H in a magnetic field of 3 and in a tube of radius 1.5, m = −1, odd in z: finding a lower bound with a short, complete proof

An electron moves at distance r from a charge 1 fixed at the origin, and at distance ρ from the z axis. A magnetic field of strength 3 is parallel to z. In the symmetric gauge, and with spin left out, it adds 3²/8 times the squared distance from the axis, and 3/2 times the angular momentum about it. A hard wall confines it to ρ ≤ 1.5. E is the lowest level with angular momentum −1 about the z axis that is odd in z. In atomic units
  H = −∇²/2 + V, with V = −1/r − 3/2 + 9ρ²/8.
A large variational calculation gives E ≈ 2.27498 (computed). The task is to prove a lower bound without a basis set.

The configurations are 0 ≤ ρ ≤ r with ρ ≤ 1.5. The lowest state is unique and has no nodes beyond those that its symmetry forces, so it is χ times a function of r and ρ, where χ = (x − iy)z. As ∇²χ = 0, ∇²(χf) = χΔf, where Δf = ∇²f + 2∇χ·∇f/χ. Then
  |∇r|² = 1, |∇ρ|² = 1, ∇r·∇ρ = ρ/r, Δr = 6/r, Δρ = 3/ρ.

The local energy of φ = χ exp(−S) is
  W = Hφ/φ = V + ΔS/2 − |∇S|²/2.
For any state ψ of this form, integration by parts gives ⟨ψ|H − W|ψ⟩ = ∫|∇ψ − ψ∇φ/φ|²/2 ≥ 0, so E ≥ inf W (Barta's inequality). Here S must be finite inside the region. It may have cusps, but no kink across a surface, which would add a delta function to W. To be checked by hand, the proof must be short, so allow at most 25 terms in the numerator of W minus a constant, as one fraction in r and ρ. Limits are for ε → 0⁺. Proved bounds are rounded outwards.

A beam search adds simple terms to S one at a time, within that limit, with constants sized from the variational calculation. At each step it keeps up to three forms of S, judged by their gap to the computed E and the length of the numerator, and in all it tries about 90. The steps below retrace the start of the winning form, and show in hindsight that all but the last fall short of the final bound. Each new term is compared with others that are picked afterwards, from those that do clearly worse, or from the best few of those that are too long for the search.

Start with S = αr + β ln(2.25 − ρ²), for which
  W = (3α − 1)/r − α²/2 − 3/2 + 9ρ²/8 − 4β/(2.25 − ρ²) + 2αβρ²/(r(2.25 − ρ²)) − 2(β² + β)ρ²/(2.25 − ρ²)².
A search over simple configurations finds a few that bound inf W from above.
  At r = 1.5 − ε, ρ = 1.5 − ε (at the wall, perpendicular to the axis), ε²W tends to C₁ = −β²/2 − β/2, which must not be negative.
  At r = 1/ε, ρ = 0 (far away, along the axis), W tends to W₁ = −α²/2 − 16β/9 − 3/2.
So inf W ≤ W₁ + 2C₁ = −α²/2 − β² − 25β/9 − 3/2 = 139/324 − α²/2 − (18β + 25)²/324. Whatever the coefficients, that is at most 0.5.

Some candidates for a term γf, with all the coefficients optimized (computed):
  f | terms in the numerator | best γ | inf W
  r³ | 16 | no gain (meaning under about 1% of what is left to gain)
  ρ² | 8 | 0.46 | 1.88
  ρ | 13 | 0.64 | 1.81
  ρ²/(1 + r)² | 34 | no gain
  ln(2 + ρ) | 17 | 1.8 | 1.71
  ρ²/(1 + ρ²) | 15 | 0.95 | 1.65
  rρ² | 15 | no gain
Another candidate within the limit, ρ²/(2 + ρ), does better at this step. But the winning form has f = ρ², for which Δf = 8, so that S = αr + β ln(2.25 − ρ²) + γρ².
The winning form has one more term, ρ³/r, which raises inf W to about 2.16 (computed). But no short proof is found beyond this step, so stop here.
This step's optimum has α ≈ 0.365, β ≈ −0.911 and γ ≈ 0.456. To leave room to round the coefficients, aim for E ≥ 1.8. No short proof of that is found, so settle for E ≥ 1.7.

Round the coefficients to fractions one at a time, optimizing the rest again. Repeat with larger denominators, and keep the shortest proof found. With S = r/3 − 7 ln(2.25 − ρ²)/8 + 11ρ²/24,
  ∂S/∂r = 1/3
  ∂S/∂ρ = 11ρ/12 + 7ρ/(4(2.25 − ρ²)) = ρ(183 − 44ρ²)/(12(9 − 4ρ²))
  ΔS = 2/r + 11/3 + 7/(2.25 − ρ²) + 7ρ²/(2(2.25 − ρ²)²)
Multiply W − 1.7 by D = 1440r(9 − 4ρ²)², which is positive, one part at a time:
  D(V − 1.7) = −116640 − 373248r + 103680ρ² + 462996rρ² − 23040ρ⁴ − 190368rρ⁴ + 25920rρ⁶
  DΔS/2 = 116640 + 395280r − 103680ρ² − 230400rρ² + 23040ρ⁴ + 42240rρ⁴
  D|∇S|²/2 = 80r(9 − 4ρ²)² + 40ρ²(183 − 44ρ²)(9 − 4ρ²) + 5rρ²(183 − 44ρ²)²
    = 6480r + 65880ρ² + 161685rρ² − 45120ρ⁴ − 79240rρ⁴ + 7040ρ⁶ + 9680rρ⁶
  N = D(W − 1.7) = 15552r − 65880ρ² + 70911rρ² + 45120ρ⁴ − 68888rρ⁴ − 7040ρ⁶ + 16240rρ⁶
Put r = 3v/2 + w and ρ = 3v/2, with 0 ≤ v ≤ 1 and w ≥ 0. Then
  N = 23328v + 15552w − 148230v² + 239324.625v³ + 159549.75v²w + 228420v⁴ − 523118.25v⁵ − 348745.5v⁴w − 80190v⁶ + 277475.625v⁷ + 184983.75v⁶w
Rounding each coefficient down gives N ≥ 100Q, where
  Q = 233v + 155w − 1490v² + 2390v³ + 1590v²w + 2280v⁴ − 5240v⁵ − 3490v⁴w − 802v⁶ + 2770v⁷ + 1840v⁶w
    = v(1 − 3v)²(1 − v)²(233 + 350v) + 27v⁴(1 + 8v)(4 − 5v)²/2 + (1 − v²)²(105w + 22v² + 63v³ + 1800v²w) + 50w + 2v² + v³ + v⁵ + 5v⁴w + 17v⁶/2 + 7v⁷ + 40v⁶w
In the final forms, every term is a product of squares and of factors that are nonnegative in the allowed ranges, so W ≥ 1.7 everywhere, and E ≥ 1.7.